Free energy of a mixed-spin Heisenberg cluster of seven sites

Quantum spins a, b, c, f, g of size 1 and d, e of size 3/2 have H = ΣJ S·S′ = −2 (a·b + b·c + d·e + f·g) + a·e + c·d + d·f + d·g + e·f + e·g. With ħ and Boltzmann's constant 1, bound F = −T ln Z at T = 3.

Bounds are rounded outwards (lower ones down, upper ones up), and the gaps between them come from the printed numbers.

There are 3⁵ × 4² = 3888 states. With X = S(S + 1) = 2 and 15/4, the means mₙ of Hⁿ over them are m₁ = 0, m₂ = ΣJ²XX′/3 = (3×4×2² + 6×2×(15/4) + 4×(15/4)²)/3 = 199/4 and, with four triangles, def, deg, dfg and efg, m₃ = (2/3)ΣΠ(JX) − ΣJ³XX′/6 = (2/3)(−2×225/4 − 2×30) − (−327/2)/6 = −351/4. Exact integer traces give the next ones as 992969/144, −33740, 278893457/192.

Adding angular momenta, −2 b·(a + c) ≥ −4, e·(a + f + g) ≥ −6, d·(c + f + g) ≥ −6, −2 d·e ≥ −9/2 and −2 f·g ≥ −2, so H ≥ −45/2. Likewise −2 b·(a + c) ≤ 6, e·(a + f + g) ≤ 9/2, d·(c + f + g) ≤ 9/2, −2 d·e ≤ 15/2 and −2 f·g ≤ 4, so H ≤ 53/2.

Z/3888 is the mean over the spectrum of φ(x) = exp(−(1/3)x), whose derivatives alternate in sign. A Gauss, Radau or Lobatto rule replaces the spectrum by a few weighted nodes with the same first K moments. It fixes none, one or both of those two ends as nodes, and the others are the roots of an orthogonal polynomial. By Hermite's remainder it overestimates Z if it has a node at −45/2, and otherwise underestimates it.
K = 2: Radau gives (199/2224) φ(−45/2) + 0.9105 φ(199/90) ≈ 161.8 + 0.4, so F ≥ −40.064.
   Radau gives 0.9338 φ(−199/106) + (199/3008) φ(53/2) ≈ 1.746 + 1×10⁻⁵, so F ≤ −26.468.
K = 3: Lobatto gives 0.05642 φ(−45/2) + 0.9138 φ(0.5247) + 0.02981 φ(53/2) ≈ 102.01 + 0.77 + 4×10⁻⁶, so F ≥ −38.695.
   Gauss, from the roots of 796x² + 1404x − 39601, gives 0.437966 φ(−7.99020) + 0.5620 φ(6.226) ≈ 6.2826 + 0.0705, so F ≤ −30.343.
K = 4: Radau, from the roots of x² − 2.865x − 39.52, gives 0.0192666 φ(−45/2) + 0.5657 φ(−5.015) + 0.4150 φ(7.880) ≈ 34.83 + 3.01 + 0.03, so F ≥ −35.700.
   Radau, from the roots of x² + 5.013x − 43.65, gives 0.3346 φ(−9.573) + 0.6577 φ(4.560) + 0.007708 φ(53/2) ≈ 8.135 + 0.144 + 1×10⁻⁶, so F ≤ −31.138.
K = 5: Lobatto, from the roots of x² + 0.12398x − 41.084, gives 0.013737 φ(−45/2) + 0.46973 φ(−6.4720) + 0.51305 φ(6.3480) + 0.0034831 φ(53/2) ≈ 24.84 + 4.06 + 0.06 + 5×10⁻⁷, so F ≥ −34.895.
   Gauss, from the roots of x³ + 4.03486x² − 131.489x − 112.984, gives 0.141701 φ(−13.289) + 0.620074 φ(−0.84205) + 0.238225 φ(10.097) ≈ 11.89 + 0.82 + 0.01, so F ≤ −32.426.
K = 6: Radau, from the roots of x³ − 2.2712x² − 113.42x + 136.20, gives 0.0065506 φ(−45/2) + 0.23739 φ(−10.18) + 0.59068 φ(1.187) + 0.16538 φ(11.27) ≈ 11.84 + 7.07 + 0.40 + 0.004, so F ≥ −33.680.
   Radau, from the roots of x³ + 7.88952x² − 112.164x − 281.238, gives 0.10610 φ(−14.343) + 0.5731 φ(−2.252) + 0.3197 φ(8.706) + 0.001125 φ(53/2) ≈ 12.65 + 1.21 + 0.02 + 2×10⁻⁷, so F ≤ −32.688.

Twenty traces took 15 s. Gaps are relative to −T ln 3888 − F, which is 8.34 at the last row's midpoint, and some odd K are skipped.
K | F ≥ | F ≤ | gap
6 | −33.680 | −32.688 | 12%
7 | −33.441 | −33.006 | 5.2%
8 | −33.206 | −33.065 | 1.7%
9 | −33.170 | −33.120 | 0.60%
10 | −33.143 | −33.128 | 0.18%
12 | −33.13674 | −33.13576 | 0.012%
14 | −33.136337 | −33.136285 | 0.00062%
16 | −33.1363159 | −33.1363137 | 2.6×10⁻⁵%
For the lower bound at K = 6, the bond-by-bond floor −51/2 gives −34.114, and the floor −21.73 from a certified diagonalization gives −33.585.

The susceptibility has χT = tr M²e^(−H/T)/Z, with M = ΣSᶻ. The same rules bound that trace, on the spectrum weighted by M², and it is divided by the opposite bound on Z. The mean of M² over all states is ΣX/3 = 35/6, that of M²H is (2/9)ΣJXX′ = −19/12, and higher powers of H give 48247/216, −25499/48, 22698775/864, −804664553/5184. With K = 12:
T | F ≥ | F ≤ | χT ≥ | χT ≤
12 | −101.346 | −101.345 | 5.725 | 5.726
6 | −53.977 | −53.976 | 5.215 | 5.216
3 | −33.137 | −33.135 | 4.033 | 4.036
3/2 | −25.59 | −25.47 | 2.74 | 3.21
3/4 | −23.58 | −22.67 | 0.64 | 8.72